First hole band in a continuum model of twisted bilayer MoTe₂ at 3°

Take a moiré period of 6.7 nm and a mass of 0.6 mₑ, rounded so that a wave p = (h, j), in reciprocal vectors 60° apart, costs 74|p|² = 74(h² + hj + j²) meV. Summing over g = (1, 0), (−1, 1), (0, −1), and with illustrative couplings, one valley's holes see −42 Σ cos(g·r + 145°) in layer 1 and −42 Σ cos(g·r − 145°) in layer 2. Tunnelling out of layer 2 multiplies by −9 Σ exp(iq·r), over q = (−1/3, −1/3), (2/3, −1/3), (−1/3, 2/3). Bloch vector k has p = k + G + K in layer 1 and k + G − K in layer 2, with K = (1/3, 1/3). G is any reciprocal vector. With bands E₁(k) ≤ E₂(k) ≤ …, bound the first one's width W and the gap Δ = min E₂ − max E₁, and test whether the band is topological.

Bounds not marked as approximate are rounded outwards (lower ones down, upper ones up), scaled squared distances up and margins down. Percentages and bounds on W and Δ come from the printed numbers.

The potential is at least −114.2 and the tunnelling at most 27 in norm, so H ≥ 74|p|² − 141.2. Using that on the waves beyond a cutoff, in the Schur complement, gives a lower matrix to set against Ritz's. At Γ and ±K, combine each wave with its turns by 120°, which takes (1, 0) to (−1, 1), and by 240°, weighted by 1, ωᵐ and ω²ᵐ, with ω = exp(2πi/3). H conserves this rotation index m, and the waves with |p|² ≤ 1/3 give these small matrices:

k | m | layer: diagonal entry | size of coupling | lowest level ≤ | with more waves
Γ | 0 | 1: 74/3 − 42 cos 145° ≈ 59.0711; 2: 74/3 − 42 cos 145° ≈ 59.0711 | 18 | 41.072 | [24.363, 24.364]
Γ | 1 | 1: 74/3 − 42 cos 265° ≈ 28.3272; 2: 74/3 − 42 cos 265° ≈ 28.3272 | 9 | 19.328 | [9.798, 9.799]
Γ | 2 | 1: 74/3 − 42 cos 25° ≈ −13.398; 2: 74/3 − 42 cos 25° ≈ −13.398 | 9 | −22.398 | [−35.812, −35.811]
K | 0 | 1: 74/3 − 42 cos 145° ≈ 59.071; 2: 0 | 9√3 | −3.861 | [−36.274, −36.273]
K | 1 | 1: 74/3 − 42 cos 25° ≈ −13.398 | – | −13.398 | [−32.795, −32.794]
K | 2 | 1: 74/3 − 42 cos 265° ≈ 28.3272 | – | 28.328 | [16.990, 16.991]

Inversion with the layers swapped gives −K the levels of K, with the same m. In the whole zone |k| ≤ 1/√3, and one lower matrix serves for all levels below −28 if the omitted waves lie higher:

waves | omitted waves at least | upper − lower for E₁ and E₂ at the corners
24 | 74(√(13/3) − 1/√3)² − 141.2 ≈ 26 | up to about 9.1
42 | 74(√(19/3) − 1/√3)² − 141.2 ≈ 137 | up to about 0.47
72 | 74(√(31/3) − 1/√3)² − 141.2 ≈ 373 | up to about 0.0070
108 | 74(√(49/3) − 1/√3)² − 141.2 ≈ 747 | up to about 2.8×10⁻⁵

The symmetry k → −k, the rotations and a mirror with complex conjugation leave 1/12 of the zone, a triangle with corners Γ = (0, 0), M = (1/2, 0) and K = (1/3, 1/3). Cut it into cells, and let μ ≤ E₁ be the lower matrix's least eigenvalue. For any point c, μ − 74|k − c|² is concave in k, so its least value at the corners bounds the whole cell. With rounded entries, four triangles give E₁ ≥ −37.816:

corners | μ there | c | 74 × squared distance to c | least difference
Γ, (1/4, 0), (1/6, 1/6) | −35.812, −35.870, −35.915 | (0.08, 0.08) | 1.421, 1.606, 1.668 | −37.583
(1/6, 1/6), (1/3, 1/12), K | −35.915, −35.829, −36.274 | (0.25, 0.25) | 1.542, 1.542, 1.542 | −37.816
(1/4, 0), M, (1/6, 1/6) | −35.870, −35.636, −35.915 | (0.33, 0.09) | 1.606, 1.606, 1.483 | −37.476
(1/3, 1/12), M, K | −35.829, −35.636, −36.274 | (0.41, 0.18) | 1.675, 1.799, 1.305 | −37.579

From above, freeze each cell's lowest state at its centre. Its energy is convex in k, so the corners prove E₁ ≤ −33.562:

corners | frozen state's energy there
Γ, (1/4, 0), (1/6, 1/6) | −33.571, −35.200, −34.710
(1/6, 1/6), M, K | −33.881, −33.562, −34.339
(1/4, 0), (1/3, 1/12), (1/6, 1/6) | −35.329, −35.339, −35.428
(1/4, 0), M, (1/3, 1/12) | −34.722, −34.391, −35.631

E₂ is bounded from below like E₁, after adding to the lower matrix a large multiple of the projector on the centre's lowest state, which has rank one. Conversely, E₁ ≤ −36.27324 at K, E₁ ≥ −35.63506 at M and E₂ ≤ −33.21002 at M, so Δ ≤ 2.42504 and W ≥ 0.63818. The slack is the distance to that, as a share of it. Now bisect the worst cell repeatedly, each half keeping its parent's bound if that is better. Here the corner values and distances aren't rounded.

triangles, at most | min E₁ ≥ | max E₁ ≤ | min E₂ ≥ | W ≤ | slack | time
4 | −37.641 | −33.562 | −34.968 | 4.079 | 539% | 0.3 s
16 | −36.466 | −35.247 | −33.362 | 1.219 | 91% | 1.2 s
64 | −36.274 | −35.614 | −33.211 | 0.660 | 3.4% | 5.2 s
256 | −36.27326 | −35.63503 | −33.21006 | 0.63823 | 0.0078% | 7.5 s

So 0.63818 ≤ W ≤ 0.63823 and 2.42497 ≤ Δ ≤ 2.42504 meV. The band is isolated, with Δ/W ≥ 3.7, and has m = 2, 0 and 0 at Γ, K and −K. Up to sign, their sum is the Chern number modulo 3, so it isn't zero.

As the bias (half of which is added to layer 1, and half taken from the last layer) varies from its 0 meV, these are the lowest state's m and the least margin by which it lies below the next:

bias | Γ | K | −K
0 | 2, by 6.3 | 0, by 3.4 | 0, by 3.4
5 | 2, by 8.0 | 0, by 8.3 | 1, by 1.4
15 | 2, by 16 | 0, by 18 | 1, by 11
40 | 2, by 40 | 0, by 42 | 1, by 34
80 | 2, by 51 | 0, by 77 | 1, by 51

So bands 1 and 2 touch at −K between 0 and 5.